Handy–Bessis bounds for the well 0.5x⁸ − x³

A particle on the whole line has H = ½p² + V, with V = 0.5x⁸ − x³ and ħ = m = 1. Bound the lowest level, E₀.

Bounds, including derived ones, are rounded outwards (lower ones down, upper ones up). Widths come from the printed numbers.

The lowest state has no node, so μₜ = ∫xᵗψ dx are the moments of a positive measure. For a test function h, (H − E)h = R with
  R = −0.5h″ + (0.5x⁸ − x³ − E)h.
At E = E₀, ∫Rψ dx = 0. Taking h = xᵗ gives
  0.5μₜ₊₈ − μₜ₊₃ − Eμₜ − 0.5t(t − 1)μₜ₋₂ = 0
With μ₀ = 1, in terms of E, μ₁, μ₂, μ₃, μ₄, μ₅ and μ₆,
  μ₈ = 2E + 2μ₃
  μ₉ = 2Eμ₁ + 2μ₄
  μ₁₀ = 2 + 2Eμ₂ + 2μ₅
  μ₁₁ = 6μ₁ + 2Eμ₃ + 2μ₆

Their Hankel matrix must be positive. For instance,
  μ₆μ₈ − μ₇² = 2Eμ₆ + 2μ₃μ₆ − μ₇² ≥ 0
  μ₈μ₁₀ − μ₉² = 4E + 4E²μ₂ + 4μ₃ + 4Eμ₅ − 4E²μ₁² − 8Eμ₁μ₄ + 4Eμ₂μ₃ + 4μ₃μ₅ − 4μ₄² ≥ 0
Where that fails, some h has R > 0, which the integral above forbids at E₀. At E = −0.1,
  h = x⁴ − 2x³ − 5x² + 5x + 12
  h″ = 12x² − 12x − 10
  R = 0.5x¹² − x¹¹ − 2.5x¹⁰ + 2.5x⁹ + 6x⁸ − x⁷ + 2x⁶ + 5x⁵ − 4.9x⁴ − 12.2x³ − 6.5x² + 6.5x + 6.2
R is positive, with minimum 0.45 at x ≈ 0.960. As h > 0 too, the local energy E + R/h exceeds E, and E₀ > −0.1 (Barta).
At E = 0.9,
  h = x⁶ − 10x⁴ + 2x³ + 40x² − 4x − 47
  h″ = 30x⁴ − 120x² + 12x + 80
  R = 0.5x¹⁴ − 5x¹² + x¹¹ + 20x¹⁰ − 3x⁹ − 23.5x⁸ + 10x⁷ − 2.9x⁶ − 40x⁵ − 2x⁴ + 45.2x³ + 24x² − 2.4x + 2.3
R is positive, with minimum 2.2 at x ≈ 0.0444. Here h changes sign at x ≈ −1.38 and 1.39. Kept only where h < 0, so that hR < 0, the test function is a trial state of energy below E, so E₀ < 0.9.
The table has the best bounds found as more moments are used, each with an exactly checked h. Diagonalization guides the search for E. The interval's width is relative to the first excitation energy, E₁ − E₀ ≈ 1.75.

moments up to | matrix size | E₀ | width | seconds
x⁸ | 5 | ≥ −0.54 | — | 0.02
x¹⁰ | 6 | ≥ −0.54 | — | 0.02
x¹² | 7 | ≥ −0.04 | — | 0.02
x¹⁴ | 8 | [0.35, 0.77] | 0.24 | 0.03
x¹⁶ | 9 | [0.43, 0.66] | 0.13 | 0.03
x²⁰ | 11 | [0.512, 0.557] | 0.026 | 0.05
x²⁴ | 13 | [0.526, 0.5354] | 0.0054 | 0.09
x²⁸ | 15 | [0.53206, 0.5337] | 9.4×10⁻⁴ | 0.1
x³² | 17 | [0.53228, 0.53256] | 1.6×10⁻⁴ | 0.2
x⁴⁰ | 21 | [0.5324844, 0.5324913] | 3.9×10⁻⁶ | 0.3

Any positive factor may multiply both the measure and the test function, which changes the recursion. With moments up to x¹⁶, and factors scaled to the diagonalized state's size:

factor | E₀ | width
exp(−0.3x²) | [0.47, 0.67] | 0.11
exp(−0.8x²) | [0.45, 0.66] | 0.12
exp(−2x²) | [0.43, 0.62] | 0.11
exp(−0.2x⁴) | [0.524, 0.62] | 0.055
exp(−0.5x⁴) | [0.513, 0.59] | 0.044
exp(−x⁴) | ≤ 0.76 | —

With the factor exp(−0.5x⁴),
  R = −0.5h″ + 2x³h′ + (0.5x⁸ − 2x⁶ − x³ + 3x² − E)h
  0.5μₜ₊₈ − 2μₜ₊₆ − μₜ₊₃ + (2t + 3)μₜ₊₂ − Eμₜ − 0.5t(t − 1)μₜ₋₂ = 0
At E = 0.5,
  h = x⁸ − 6x⁶ + 2x⁵ + 20x⁴ − 2x³ − 21.5x² + 13x + 42.8
  h′ = 8x⁷ − 36x⁵ + 10x⁴ + 80x³ − 6x² − 43x + 13
  h″ = 56x⁶ − 180x⁴ + 40x³ + 240x² − 12x − 43
  R = 0.5x¹⁶ − 5x¹⁴ + x¹³ + 22x¹² − 6x¹¹ − 31.75x¹⁰ + 16.5x⁹ − 28.1x⁸ − 20x⁷ + 111.4x⁶ + 2.5x⁵ − 83.5x⁴ + 3.2x³ + 19.15x² − 0.5x + 0.1
R is positive, with minimum 0.097 at x ≈ 0.0130. Also h > 0, so E₀ > 0.5.
At E = 0.6,
  h = x⁶ − 0.6x⁵ − 4x⁴ + 0.6x³ + 4.9x² − 3x − 9
  h′ = 6x⁵ − 3x⁴ − 16x³ + 1.8x² + 9.8x − 3
  h″ = 30x⁴ − 12x³ − 48x² + 3.6x + 9.8
  R = 0.5x¹⁴ − 0.3x¹³ − 4x¹² + 1.5x¹¹ + 10.45x¹⁰ − 3.7x⁹ + 1.3x⁸ + 2.2x⁷ − 27.2x⁶ + 0.86x⁵ + 24.7x⁴ − 0.36x³ − 5.94x² + 0.5
R is positive, with minimum 0.061 at x ≈ 0.405. Here h changes sign at x ≈ −1.49 and 2.16, so E₀ < 0.6.

moments up to | E₀ with this factor | width | seconds
x⁸ | ≥ −9.75 | — | 0.03
x¹⁰ | [−0.66, 1.20] | 1.1 | 0.03
x¹² | [0.40, 1.19] | 0.45 | 0.03
x¹⁴ | [0.40, 0.59] | 0.11 | 0.04
x¹⁶ | [0.513, 0.59] | 0.044 | 0.05
x²⁰ | [0.5311, 0.5363] | 0.0030 | 0.09
x²⁴ | [0.53240, 0.53280] | 2.3×10⁻⁴ | 0.1
x²⁸ | [0.532480, 0.532503] | 1.3×10⁻⁵ | 0.2
x³² | [0.5324882, 0.53248923] | 5.9×10⁻⁷ | 0.3
x⁴⁰ | [0.53248883, 0.53248884] | 5.7×10⁻⁹ | 0.5

Let E* be the lowest level for V = 0.5x⁸ − 0.5x³. With test functions exp(−0.5x⁴) h,
  R = −0.5h″ + 2x³h′ + (0.5x⁸ − 2x⁶ − 0.5x³ + 3x² − E)h
  0.5μₜ₊₈ − 2μₜ₊₆ − 0.5μₜ₊₃ + (2t + 3)μₜ₊₂ − Eμₜ − 0.5t(t − 1)μₜ₋₂ = 0
  μ₈ = 2E − 6μ₂ + μ₃ + 4μ₆
  μ₉ = 2Eμ₁ − 10μ₃ + μ₄ + 4μ₇
  μ₁₀ = 2 + 8E − 24μ₂ + 2Eμ₂ + 4μ₃ − 14μ₄ + μ₅ + 16μ₆
At E = 0.4,
  h = x⁴ − 1.5x² + 0.4x + 3.5
  h′ = 4x³ − 3x + 0.4
  h″ = 12x² − 3
  R = 0.5x¹² − 2.75x¹⁰ + 0.2x⁹ + 4.75x⁸ − 1.3x⁷ + 4x⁶ + 0.75x⁵ − 11.1x⁴ + 0.25x³ + 5.1x² − 0.16x + 0.1
R is positive, with minimum 0.099 at x ≈ 0.0157. Also h > 0, so E* > 0.4.
At E = 0.68,
  h = x⁶ − 0.3x⁵ − 4x⁴ + 0.4x³ + 5.5x² − 1.6x − 9
  h′ = 6x⁵ − 1.5x⁴ − 16x³ + 1.2x² + 11x − 1.6
  h″ = 30x⁴ − 6x³ − 48x² + 2.4x + 11
  R = 0.5x¹⁴ − 0.15x¹³ − 4x¹² + 0.8x¹¹ + 10.75x¹⁰ − 2.1x⁹ − 0.35x⁸ + 1.3x⁷ − 26.88x⁶ + 1.054x⁵ + 27.02x⁴ − 0.772x³ − 6.74x² − 0.112x + 0.62
R is positive, with minimum 0.037 at x ≈ 0.423. Here h changes sign at x ≈ −1.61 and 1.94, so E* < 0.68.
Moments up to x⁴⁰ put E* in [0.59344474, 0.59344476], and E* − E₀ in [0.06095590, 0.06095593].